Ground-state phase diagram of the hard-core lattice gas on the body-centred tetragonal lattice

The infinite body-centred tetragonal lattice consists of the integer points (x, y, z) with all three coordinates even or all odd, with metric R² = x² + y² + 3z². Each site has an occupation n = 0 or 1, and H = Σ V nᵢnⱼ − Σ μ nᵢ, counting each pair once, with couplings labelled by symmetry class. No two particles may form a pair of class 1.

class | R² | example | pairs per site
1 | 4 | (0,0,0) to (2,0,0) | 2
2 | 5 | (0,0,0) to (1,1,1) | 4
3 | 8 | (0,0,0) to (2,2,0) | 2

Bound the ground-state energy per site, E₀, for all real V₂, V₃ and μ.

With spatial averages θ = ⟨n⟩ and P = ⟨nᵢnⱼ⟩, the energy per site is E = −μθ + 4V₂P₂ + 2V₃P₃. An inequality that holds in every state of a small cluster can be averaged over all the cluster's symmetry images. That makes it a linear constraint on these moments in any configuration, periodic or not. Below, a, b, c, … are the values on a cluster's sites, in order, and brackets give the classes of their pairs.

On the pair a (0,0,0), b (2,2,0) [in class 3], L₁ = ⟨a(1−b)⟩ = θ − P₃ ≥ 0.
On the triangle a (0,0,0), b (2,0,0), c (1,1,1) [ab excluded; ac, bc in class 2], the integer N = a+b−c has ⟨N⟩ = θ and ⟨N²⟩ = 3θ − 4P₂, so N(N−1) ≥ 0 gives L₂ = θ − 2P₂ ≥ 0.
On the square a (0,0,0), b (2,0,0), c (0,2,0), d (2,2,0) [ab, ac, bd, cd excluded; ad, bc in 3], N = a+b+c+d has ⟨N⟩ = 4θ and ⟨N²⟩ = 4θ + 4P₃, so (N−1)(N−2) ≥ 0 gives L₃ = 1 − 4θ + 2P₃ ≥ 0.
On the tetrahedron a (0,0,0), b (2,0,0), c (1,−1,1), d (1,1,1) [ab, cd excluded; ac, ad, bc, bd in 2], N = a+b+c+d has ⟨N⟩ = 4θ and ⟨N²⟩ = 4θ + 8P₂, so (N−1)(N−2) ≥ 0 gives L₄ = 1 − 4θ + 4P₂ ≥ 0.
On a (0,0,0), b (2,0,0), c (0,2,0), d (2,2,0), e (1,1,1) [ab, ac, bd, cd excluded; ae, be, ce, de in 2; ad, bc in 3], N = a+b+c+d−e has ⟨N⟩ = 3θ and ⟨N²⟩ = 5θ − 8P₂ + 4P₃, so N(N−1) ≥ 0 gives L₅ = θ − 4P₂ + 2P₃ ≥ 0.
On the sites of L₅, N = a+b+c+d+e has ⟨N⟩ = 5θ and ⟨N²⟩ = 5θ + 8P₂ + 4P₃, so (N−1)(N−2) ≥ 0 gives L₆ = 1 − 5θ + 4P₂ + 2P₃ ≥ 0.

These, with the obvious P₂ ≥ 0 and P₃ ≥ 0, enclose a polytope with 8 vertices. As E is linear, its least value at a vertex bounds E₀ from below.

vertex | k with Lₖ = 0 | θ | P₂ | P₃ | E
I | 1, 2, 5 | 0 | 0 | 0 | 0
II | 1, 2, 3, 4 | 1/2 | 1/4 | 1/2 | (2V₂ + 2V₃ − μ)/2
III | 2, 3, 5 | 1/3 | 1/6 | 1/6 | (2V₂ + V₃ − μ)/3
IV | 3, 4, 6 | 1/3 | 1/12 | 1/6 | (V₂ + V₃ − μ)/3
V | 3, 5, 6 | 1/4 | 1/16 | 0 | (V₂ − μ)/4
VI | 1, 4 | 1/4 | 0 | 1/4 | (2V₃ − μ)/4
VII | 4, 6 | 1/4 | 0 | 1/8 | (V₃ − μ)/4
VIII | 6 | 1/5 | 0 | 0 | −μ/5

Periodic structures realize these:
I: the empty lattice.
II: particles only where x − y ≡ 0 mod 4 (2-site cell, space group Cmmm).
III: particles only where x − y ≡ 0 mod 3 (3-site cell, space group Fmmm).
IV: particles only where x + y + z ≡ 0 mod 3 (3-site cell, space group C2/m).
V: particles only at (0,0,0), with periods (1,1,1), (3,−1,−1), (−1,3,−1) (4-site cell, space group C2/m).
VI: particles only where x + y + z ≡ 0 mod 4 (4-site cell, space group I4/mmm).
VII: particles only where 3x − y ≡ 0 mod 8 (4-site cell, space group Immm).
VIII: particles only where 2x + y ≡ 0 mod 5 (5-site cell, space group I4/m).

As all 8 are realized, the bound is always exact. A realized vertex is a ground state wherever no adjacent vertex (in brackets) is lower, for example:
II: μ ≥ 2V₂ + 2V₃ (I), μ ≥ 2V₂ + 4V₃ (III), μ ≥ 4V₂ + 4V₃ (IV), μ ≥ 4V₂ + 2V₃ (VI).
III: μ ≥ 2V₂ + V₃ (I), 2V₂ + 4V₃ ≥ μ (II), μ ≥ 5V₂ + 4V₃ (V).
IV: 4V₂ + 4V₃ ≥ μ (II), μ ≥ V₂ + 4V₃ (V), μ ≥ 4V₂ + V₃ (VII).
V: μ ≥ V₂ (I), 5V₂ + 4V₃ ≥ μ (III), V₂ + 4V₃ ≥ μ (IV), μ ≥ 5V₂ (VIII).
VI: μ ≥ 2V₃ (I), 4V₂ + 2V₃ ≥ μ (II), V₃ ≤ 0 (VII).
VII: 4V₂ + V₃ ≥ μ (IV), V₃ ≥ 0 (VI), μ ≥ 5V₃ (VIII).
VIII: μ ≥ 0 (I), 5V₂ ≥ μ (V), 5V₃ ≥ μ (VII).

The last table starts from the box in which each moment has its own range, and admits the Lₖ by cluster size. It counts the region's vertices and those that a structure realizes. The searches whose results were kept took 0.02 s, with candidate clusters and inequalities already listed.

inequalities | vertices | realized | relative volume
none | 8 | 1 | 217
up to 2 sites | 6 | 1 | 109
up to 3 sites | 5 | 1 | 36.2
up to 4 sites | 5 | 3 | 1.13
up to 5 sites | 8 | 8 | 1.00